Weighted clusters for the spin-1 bilinear-biquadratic model on the checkerboard lattice, J = (−1, −1), b = 2

Spins 1 sit on the infinite checkerboard lattice (a square lattice with both diagonals in every other square). Its 2D cell has two sites (A1, A2), and A2(1,0) is A2 shifted by (1,0) cells. Each cell's six bonds form two symmetry classes:
class 1, J₁ = −1: A1–A2, A1–A2(1,0), A1–A2(0,1), A1–A2(1,1) (making a connected net)
class 2, J₂ = −1: A1–A1(0,1), A2–A2(1,0) (making chains)
H = Σ J [Sᵢ·Sⱼ + b (Sᵢ·Sⱼ)²] counts each bond once, with b = 2 and ħ = 1. Bound the ground-state energy per site, e.

Bounds are rounded outwards (lower ones down, upper ones up), and a tiny safety margin can shift even round values. Gaps and percentages come from the printed numbers.

Let c₁, c₂ be the means of ⟨S·S⟩ over each class and q₁, q₂ those of ⟨(S·S)²⟩ over each class. Then e = −2c₁ − c₂ − 4q₁ − 2q₂. One bond has S·S = −2, −1, 1 at total spin 0, 1, 2, with levels −6, −1, −3. Term by term, e ≥ −3 × 6 = −18.0000.

Any state bounds e from above. These repeat a unit along the given cell vectors, perhaps with commuting or disjoint gates on top, so that interval arithmetic can evaluate them on the infinite lattice.
optimized unit | repeated by | e ≤
two unentangled spins | (1,0) (0,1) | −12 + 10⁻⁶
two 10-site clusters | (3,2) (2,−2) | −12.2385
two 10-site clusters joined by five 3-site gates | (4,−2) (1,2) | −12.3327

For Anderson's cluster bound, spread one cell's total couplings, −4 for c₁, −2 for c₂, −8 for q₁ and −4 for q₂, over the matching terms in a cluster, to make an operator W. Averaged over its symmetry copies, ⟨W⟩ = 2e in the ground state, so e ≥ λ/2 for its lowest eigenvalue λ. The weights can be tuned, and other terms added with weights that cancel over equivalent places, since neither changes that average. These are six of 38 clusters tried with tuned weights, each the best trade-off of bound and simplicity in its size range, except V, picked as a weaker contrast:
I, a triangle: A1, A2, A1(0,−1)
II, a tetrahedron with one of its twelve neighbours: A1, A2, A1(0,−1), A2(1,0), A2(−1,0)
III, A1 with its six neighbours: A1, A1(0,1), A1(0,−1), A2, A2(1,0), A2(0,1), A2(1,1)
IV, a class-1 square with four of its eight neighbours: A1, A2, A1(−1,0), A2(0,1), A1(0,−1), A1(−1,−1), A2(1,0), A2(−1,0)
V, a tetrahedron with four of its twelve neighbours: A1, A2, A1(0,−1), A2(1,0), A1(0,1), A2(−1,0), A1(0,−2), A2(2,0)
VI, a class-2 bond with its eight neighbours: A1, A1(0,1), A2(0,1), A2(1,1), A1(0,−1), A1(0,2), A2, A2(1,0), A2(0,2), A2(1,2)

The table has certified lower bounds on e, with the number of free weights in brackets. The gap is from a row's best bound to the best trial state's energy, relative to 4.3327, that state's depth below the infinite-temperature energy −8.
cluster | sites | bonds by class | equal weights | tuned weights | added pair terms | added four-site terms | gap | seconds
I | 3 | 2+1 | −14.0001 | none free | none free | not run | 38% | <0.1
II | 5 | 4+3 | −13.5472 | −13.2995 (6) | none free | none free | 22% | 0.2
III | 7 | 8+4 | −13.1914 | −12.9046 (4) | none free | none free | 13% | 0.6
IV | 8 | 10+4 | −13.1811 | −12.9044 (10) | −12.9026 (20) | −12.9026 (62) | 13% | 8
V | 8 | 4+6 | −13.2698 | −13.1041 (2) | none free | none free | 18% | 0.6
VI | 10 | 12+6 | −13.1600 | −12.7678 (10) | −12.7646 (12) | not run | 10% | 19
On VI, tuned weights close 47% of the gap from −13.1600 and added pair terms 0.39%. The 7 sites of III beat the 8 of V by 0.1995.

Number the sites of VI from 1 to 10. Each row's terms share its weight evenly.
for | terms | equal weight | mean in a ground state of that W | tuned weight
c₁ | 1–3, 1–4, 2–3, 2–4 | −4/3 | −0.266 | 1.61
c₁ | 1–7, 1–8, 2–9, 2–10 | −4/3 | −0.416 | −6.93
c₁ | 5–7, 5–8, 6–9, 6–10 | −4/3 | −0.622 | 1.32
c₂ | 1–2 | −1/3 | −0.154 | −2.51
c₂ | 1–5, 2–6 | −2/3 | −0.416 | −1.51
c₂ | 3–4 | −1/3 | −0.911 | 0.38
c₂ | 7–8, 9–10 | −2/3 | −0.622 | 1.64
q₁ | 1–3, 1–4, 2–3, 2–4 | −8/3 | 2.183 | −0.66
q₁ | 1–7, 1–8, 2–9, 2–10 | −8/3 | 2.384 | −8.81
q₁ | 5–7, 5–8, 6–9, 6–10 | −8/3 | 2.622 | 1.47
q₂ | 1–2 | −2/3 | 1.982 | −3.6
q₂ | 1–5, 2–6 | −4/3 | 2.384 | −2.38
q₂ | 3–4 | −2/3 | 2.911 | 0.22
q₂ | 7–8, 9–10 | −4/3 | 2.622 | 1.76
Equal weights let q₂ be 1.982 on 1–2 but 2.911 on the equivalent 3–4. Tuning gives these two terms the weights −3.6 and 0.22, and both means become 2.262 in a mixture of the tuned W's lowest states. For total Sᶻ = 0, 1, 2, 3, 4, W's lowest levels are −25.5432, −25.5305, −25.4459, −25.3576, −24.8712, and no other sector goes below the least of them. With these rounded weights, interval Cholesky factorization proves W ≥ −25.5433, so e ≥ −12.7717. The table's −12.7678 comes from a separate certificate, with the weights tuned to seven decimals.

The best lower bound is the table's entry for VI with added pair terms, whose certificate isn't printed. So −12.7646 ≤ e ≤ −12.3327, which is 0.3327 to 0.7646 below the unentangled state's −12. Diagonalizing 12 sites with periods (2,−2) (1,2) gives an uncertified −12.6994.
uncertified mean | optimum of cluster VI | best trial state | difference × coefficient in e
c₁ | −0.2876 | −0.1991 | −0.1770
c₂ | −0.2797 | −0.1764 | −0.1033
q₁ | 2.2752 | 2.1600 | 0.4608
q₂ | 2.2592 | 2.1338 | 0.2508
The last column adds up to 0.4313, which differs from cluster VI's gap of 0.4319 owing to rounding.

Retuning cluster IV, without added terms, at other values of b gives these bounds, beside its uncertified means:
b | e ≥ | c₁ | c₂ | q₁ | q₂
0.5 | −4.5001 | 1.00 | 1.00 | 1.00 | 1.00
1 | −6.0001 | 0.21 | 0.21 | 1.79 | 1.79
1.5 | −9.4444 | −0.31 | −0.31 | 2.30 | 2.30
2.5 | −16.3707 | −0.32 | −0.32 | 2.31 | 2.31
3 | −19.8399 | −0.33 | −0.33 | 2.31 | 2.32
4 | −26.7827 | −0.33 | −0.33 | 2.31 | 2.32
Used as a trial state at another b, the original ground state has energy e + (−2q₁ − q₂)(b − 2), which can't be below that row's bound. Since e ≤ −12.3327, b = 4 gives 2q₁ + q₂ ≤ (−26.7827 + 12.3327)/(−2) ≤ 7.225 and b = 1 gives 2q₁ + q₂ ≥ (−6.0001 + 12.3327)/1 ≥ 6.332.